Barta's bound for the XXZ model on a 12-site fragment of the face-centred cubic lattice

For 12 spins 1/2, H = Σ (−SᵢˣSⱼˣ − SᵢʸSⱼʸ + 0.5 SᵢᶻSⱼᶻ) over 21 bonds: 1–2, 1–4, 1–5, 1–6, 2–5, 2–6, 3–7, 3–8, 4–6, 5–6, 5–10, 6–7, 6–10, 7–8, 7–9, 7–11, 7–12, 8–11, 8–12, 9–12, 11–12. Bound the lowest energy E with total Sᶻ = 0, and the step from E to the lowest energy with Sᶻ = 1.

Bounds are rounded outwards (lower ones down, upper ones up) unless marked “about”, and the stars' minima are rounded down. Errors and the step's range come from the printed bounds.

Every exchange element is −1/2, though the graph has odd loops, so E ≥ min Hψ/ψ for any ψ > 0 on the 924 configurations with 6 spins down. If a counts antiparallel bonds, ψ = 1 has Hψ/ψ = 2.625 − 0.75a. As a is at most 15 and averages 21×2×6×6/(12×11) = 126/11, −8.625 ≤ E ≤ −5.965.

Take ψ = tᵃ with t = 1.2. Exchanging an antiparallel bond's spins adds −½t^(the change in a) to the diagonal energy. The worst configuration at each a:
a | configurations | down spins of the worst | Hψ/ψ
15 | 26 | {1,3,5,6,9,11} | −1.125 − ½(4 + 4t⁻¹ + 5t⁻² + 2t⁻³) ≥ −7.107
14 | 74 | {2,3,4,9,10,11} | −0.875 − ½(8 + 6t⁻¹) ≥ −7.375
13 | 176 | {1,3,5,6,7,11} | −0.625 − ½(2t² + t + 6 + 4t⁻¹) ≥ −7.332
12 | 216 | {1,3,5,6,7,9} | −0.375 − ½(t³ + 4t² + 4 + 3t⁻¹) ≥ −7.369
11 | 208 | {2,3,4,6,7,9} | −0.125 − ½(t³ + 6t² + t + 2 + t⁻¹) ≥ −7.326
10 | 110 | {3,4,6,7,9,10} | 0.125 − ½(2t³ + 8t²) ≥ −7.363
9 | 58 | {1,2,3,4,6,7} | 0.375 − ½(t⁴ + 4t² + 2t + 2) ≥ −5.742
8 | 12 | {1,4,5,6,8,10} | 0.625 − ½(t⁶ + 3t + 2 + t⁻¹ + t⁻²) ≥ −4.432
7 | 26 | {1,4,5,6,10,11} | 0.875 − ½(t⁶ + 6t) ≥ −4.218
6 | 8 | {1,3,4,5,6,10} | 1.125 − ½(t⁶ + 2t² + 3t) ≥ −3.608
5 | 8 | {1…6} | 1.375 − ½(t⁶ + 4t²) ≥ −2.998
1 | 2 | {1,2,4,5,6,10} | 2.375 − ½(t¹⁰) ≥ −0.721
So E ≥ −7.375. Raising t worsens the row a = 12, and lowering it a = 14. Numerically, those values of a hold 21% and 26% of the true state's weight.

For comparison, a star of d bonds with Sᶻ = m has its lowest level at −Δ/4 − ½√((d+1)²/4 + (Δ² − 1)m²) if |m| ≤ (d − 1)/2, where Δ = 0.5 is the zz coupling. Its polarized states, at Δd/4, lie higher. H is half the sum of the stars of 2, 3, 4 and 6 bonds around every site, with the minima −0.125 − ½√(1.5² − 0.75×0.5²), −0.125 − 4/4, −0.125 − ½√(2.5² − 0.75×0.5²) and −0.125 − ½√(3.5² − 0.75×0.5²), so E ≥ ½(−4×0.844 − 2×1.125 − 4×1.357 − 2×1.862) = −7.389.

The eigenvector certifies −6.78327 ≤ E ≤ −6.78326. Barta's and Rayleigh's bounds, each optimized, with parameters counted after symmetry and errors relative to that upper end:
  tᵃ (1 parameter): −7.374 (8.7%) and −6.551 (3.4%)
  a factor per bond (7 parameters): −6.930 (2.2%) and −6.603 (2.7%)
  + pairs at distance 2 (12 parameters, 0.1 s): −6.885 (1.5%) and −6.7821 (0.017%)
  + all pairs (15 parameters): −6.883 (1.5%) and −6.7821 (0.017%)
Rayleigh's best t is about 1.283, and at its unrounded value Barta's bound is about −8.6.

With 5 spins down, such functions give [−6.573, −6.4815]. So by them alone the step lies between −6.573 + 6.7821 = 0.2091 and −6.4815 + 6.883 = 0.4015. That sector's eigenvector certifies [−6.48490, −6.48489], and the two eigenvectors narrow the difference to [0.29836, 0.29838].